Diffusion coefficient of a lattice gas whose particles have two internal states

Each site of an infinite chain is empty (0) or holds one particle, in state X or Y. Strings of adjacent sites change at these rates:
X0 ⇌ 0X: 2 both ways
XY ⇌ YX: 1 both ways
X ⇌ Y: 1 forward, 2 back
XX ⇌ YY: 1 forward, 4 back
In equilibrium the sites are independent, and 0, X, Y have probabilities 1/2, 1/3, 1/6. Particles are conserved, so there is no gap: if nothing else is conserved, hydrodynamics predicts that a wave of small wave number k relaxes at the rate Dk². Bound the Green–Kubo coefficient D.

Bounds are rounded outwards (lower ones down, upper ones up). Percentages come from the printed bounds, and the one after “at least” is rounded down.

The density is 1/2, and the particle number's variance per site is χ = 1/4. By the Varadhan–Spohn formula, Dχ is the infimum of ΣPc(d + δG)². The sum is over the forward moves, of probability P, rate c and particle displacement d, and δG is the change in any weighted count G of local patterns. G = 0 gives Dχ ≤ (1/6)(2) = 1/3, so D ≤ 4/3.

Upper bounds. Let N count a pattern, with * for any site. Scaling one count optimally removes b²/A, where b = ΣPc·d·δG and A = ΣPc·δG². For G = N(XY) − N(YX), the flux Pc splits by (d, δG), apart from (0, 0), as (0, −2): 1/72, (0, −1): 5/36, (0, 1): 1/9, (1, 0): 25/108, (1, 1): 5/54, (1, 2): 1/108. The distinct gains from a pattern of up to 3 sites that contains no 0, alone or less its mirror image:
G | b | A | D ≤
N(XY) | 1/18 | 85/324 | 1.287
N(XXY) | 1/54 | 355/2916 | 1.323
N(XYY) | 1/108 | 149/1458 | 1.330
N(XY) − N(YX) | 1/9 | 47/108 | 1.220
N(XXY) − N(YXX) | 1/27 | 197/972 | 1.307
N(XYY) − N(YYX) | 1/54 | 521/3888 | 1.324

Lower bounds. Take other reversible rates a, of either sign, on the same moves, such that forward minus backward rates in a window equal h(window less its last site) − h(window less its first). Then ΣPa·δG = 0 for every G, and Cauchy–Schwarz gives Dχ ≥ (ΣPad)²/Σ(Pa²/c).
With each rule padded to 2 sites (an odd extra site goes on the right), take a = 6 for X0→0X, 4 for XY→YX, 1 for XX→YX, 2 for XY→YY, −1 for XX→YY, and otherwise 0. Then h = 6[X], where brackets test a pattern. So Dχ ≥ (1)²/(13/3), and D ≥ 12/13.
With each rule padded to 3 sites (an odd extra site goes on the right), take a = 23 for X00→0X0, 23 for X0X→0XX, 23 for X0Y→0XY, 7 for XY0→YX0, 3 for XYX→YXX, 3 for XYY→YXY, 6 for 0XX→0YX, 6 for 0XY→0YY, −5 for XX0→XY0, −1 for XXX→XYX, −1 for XXY→XYY, −4 for YX0→YY0, −2 for YXX→YYX, −2 for YXY→YYY, −1 for XX0→YY0, 1 for XXX→YYX, 1 for XXY→YYY, and otherwise 0. Then h = 23[X*] − 6[XX] − 6[XY] + 12[YX] + 12[YY]. So Dχ ≥ (23/6)²/(1829/36), and D ≥ 1.156.

Optimizing over all patterns, or all such rates, within a window:
sites | independent choices of a | D ≥ | D ≤ | seconds
2 | 2 | 0.9230 | 1.2199 | <0.01
3 | 6 | 1.157 | 1.2125 | 0.01
4 | 19 | 1.193 | 1.2118 | 0.2
5 | 55 | 1.2093 | 1.21167 | 0.9
6 | 168 | 1.21071 | – | 1

So 1.21071 ≤ D ≤ 1.21167, a width of 0.079% of the upper bound. The uncorrelated estimate G = 0 is too high by at least 10%. With the same rates at other densities (a on 5 sites, G on 4):
density | bound from G = 0 | D ≥ | D ≤
1/10 | 1.334 | 1.305 | 1.307
1/4 | 1.334 | 1.266 | 1.269
3/4 | 1.334 | 1.158 | 1.162
9/10 | 1.334 | 1.130 | 1.134